A four-state model of the C2–N3 π bond order in isoalloxazine, bounded by hand

Isoalloxazine, C₁₀H₆N₄O₂, has the SMILES O=c1nc2[nH]c3ccccc3nc-2c(=O)[nH]1, whose order numbers its heavy atoms. It is held planar, with these (y, z) in Å: O1 (−1.45, 4.69), C2 (−0.85, 3.63), N3 (−1.49, 2.40), C4 (−0.75, 1.32), N5 (−1.37, 0.10), C6 (−0.70, −1.10), C7 (−1.37, −2.34), C8 (−0.62, −3.51), C9 (0.78, −3.47), C10 (1.45, −2.26), C11 (0.72, −1.05), N12 (1.39, 0.15), C13 (0.72, 1.25), C14 (1.44, 2.57), O15 (2.65, 2.69), N16 (0.57, 3.64). Hydrogens lie on the outer bisectors, with N–H = 1.01 Å and C–H = 1.09 Å. Take the Coulomb Hamiltonian Ĥ of 16 of its 18 valence π electrons (94 electrons in all are frozen) in 10 orbitals: π₂² π₃² π₄² π₅² π₆² π₇² π₈² π₉² of Hartree–Fock (RHF) in 6-31G, and the lowest 2 of the 7 virtual π combinations closest to the STO-3G space. A is the C2–N3 π bond order, ½(u†v + v†u) summed over spin, for their atomic p_x orbitals u and v. Atomic orbitals are the valence STO-3G functions, projected on all valence π orbitals, inactive ones included, and Löwdin-orthogonalized.

Keep only the RHF determinant Φ and the normalized parts π₅² → π₁₀² of ĤΦ, π₉ → π₁₁ of AΦ and π₉² → π₁₁² of ĤΦ. In that order, rounding defines a finite model. With rows separated by semicolons, the energy above Φ's, in 0.01 Eh, is
H = [0, 5, 0, 3; 5, 75, 0, 0; 0, 0, 32, 0; 3, 0, 0, 61],
and A = 0.39054 + 0.001B, with
B = [0, 0, 89, 0; 0, 43, 0, 0; 89, 0, 44, 89; 0, 0, 89, 88].
Enclose ⟨B⟩ in the lowest eigenvector ψ of H, whose eigenvalue is E₀. Bounds are rounded outwards.

The bounds on s² and 2sΔ, and the second proof's energy U, are rounded up before they are used. Widths and the percentage come from the printed numbers.

Without its first row and column, H has Gershgorin discs that start at 75, 32 and 61. By interlacing, its second eigenvalue is at least β = 32. The discs of B give −134 ≤ B ≤ 222. A trial vector with mean energy U and variance σ² is within an angle of ψ whose sine s obeys s² ≤ σ²/(σ² + (β − U)²). If B has mean b and variance Δ² in it, splitting ψ along and across it gives b − 2sΔ − s²(b + 134) ≤ ⟨B⟩ ≤ b + 2sΔ + s²(222 − b).

Φ itself has U = b = 0, σ² = 5² + 3² = 34 and Δ² = 89² = 7921. So s² ≤ 34/(34 + 32²) ≈ 0.0322, 2sΔ ≤ 32.0, and ⟨B⟩ lies in [−37, 40].

First-order perturbation theory gives (1, −5/75, 0/32, −3/61), and 20 times that rounds to v = (20, −1, 0, −1). Then v·v = 402, Hv = (−8, 25, 0, −1) and Bv = (0, −43, 1691, −88), so U = −184/402 ≈ −0.45771, σ² = 690/402 − U² ≈ 1.5069, b = 131/402 ≈ 0.326 and Δ² = 2869074/402 − b² ≈ 7137. So s² ≤ 1.5069/(1.5069 + 32.458²) ≈ 0.00143, 2sΔ ≤ 6.39, and ⟨B⟩ lies in [−7, 8].

Correcting each entry but the first by its residual over H_ii − U gives (20, −1 − 24.5/75.5, 0/32.5, −1 + 1.5/61.5), and 5 times that rounds to v = (100, −7, 0, −5). Then v·v = 10074, Hv = (−50, −25, 0, −5) and Bv = (0, −301, 8455, −440), so U = −4800/10074 ≈ −0.4764741, σ² = 3150/10074 − U² ≈ 0.085659, b = 4307/10074 ≈ 0.428 and Δ² = 71771226/10074 − b² ≈ 7124. So s² ≤ 0.085659/(0.085659 + 32.476²) ≈ 8.13×10⁻⁵, 2sΔ ≤ 1.53, and ⟨B⟩ lies in [−1.2, 2.0].

A second proof needs no gap. If H + λB − L is positive, its mean in ψ gives λ⟨B⟩ ≥ L − E₀ ≥ L − U, with U = −0.4764 from the last v. Each L is just under the lowest eigenvalue of H + λB, found numerically, at the best of 12 round λ of each sign. For λ = 0.002 and L = −0.4778 that matrix is [0.4778, 5, 0.178, 3; 5, 75.5638, 0, 0; 0.178, 0, 32.5658, 0.178; 3, 0, 0.178, 61.6538]. Eliminating from the last row up, exactly but shown rounded, leaves [0.33182, 5, 0.16934; 5, 75.5638, 0; 0.16934, 0, 32.56529], then [0.33094, 5; 5, 75.5638], and finally 0.33094 − 5²/75.5638 ≈ 0.0001. All pivots are positive, so ⟨B⟩ ≥ (−0.4778 + 0.4764)/0.002 = −0.7.

For λ = −0.002 and L = −0.4794 that matrix is [0.4794, 5, −0.178, 3; 5, 75.3934, 0, 0; −0.178, 0, 32.3914, −0.178; 3, 0, −0.178, 61.3034]. Eliminating from the last row up, exactly but shown rounded, leaves [0.33259, 5, −0.16929; 5, 75.3934, 0; −0.16929, 0, 32.39088], then [0.3317, 5; 5, 75.3934], and finally 0.3317 − 5²/75.3934 ≈ 0.0001. All pivots are positive, so ⟨B⟩ ≤ (−0.4794 + 0.4764)/(−0.002) = 1.5.

The second proof's interval is 1.5 times narrower than the first proof's best. Together they put ⟨B⟩ in [−0.7, 1.5], and this model's ⟨A⟩ in [0.38984, 0.39204]. Diagonalization (uncertified) gives E₀ = −0.4776, a second eigenvalue of 32.0 against β = 32, and ⟨B⟩ = 0.396, of whose size the width is 556%. With all ¹A′ states of these orbitals, ⟨A⟩ would be 0.3922; the bounds cover neither the truncation nor the rounding.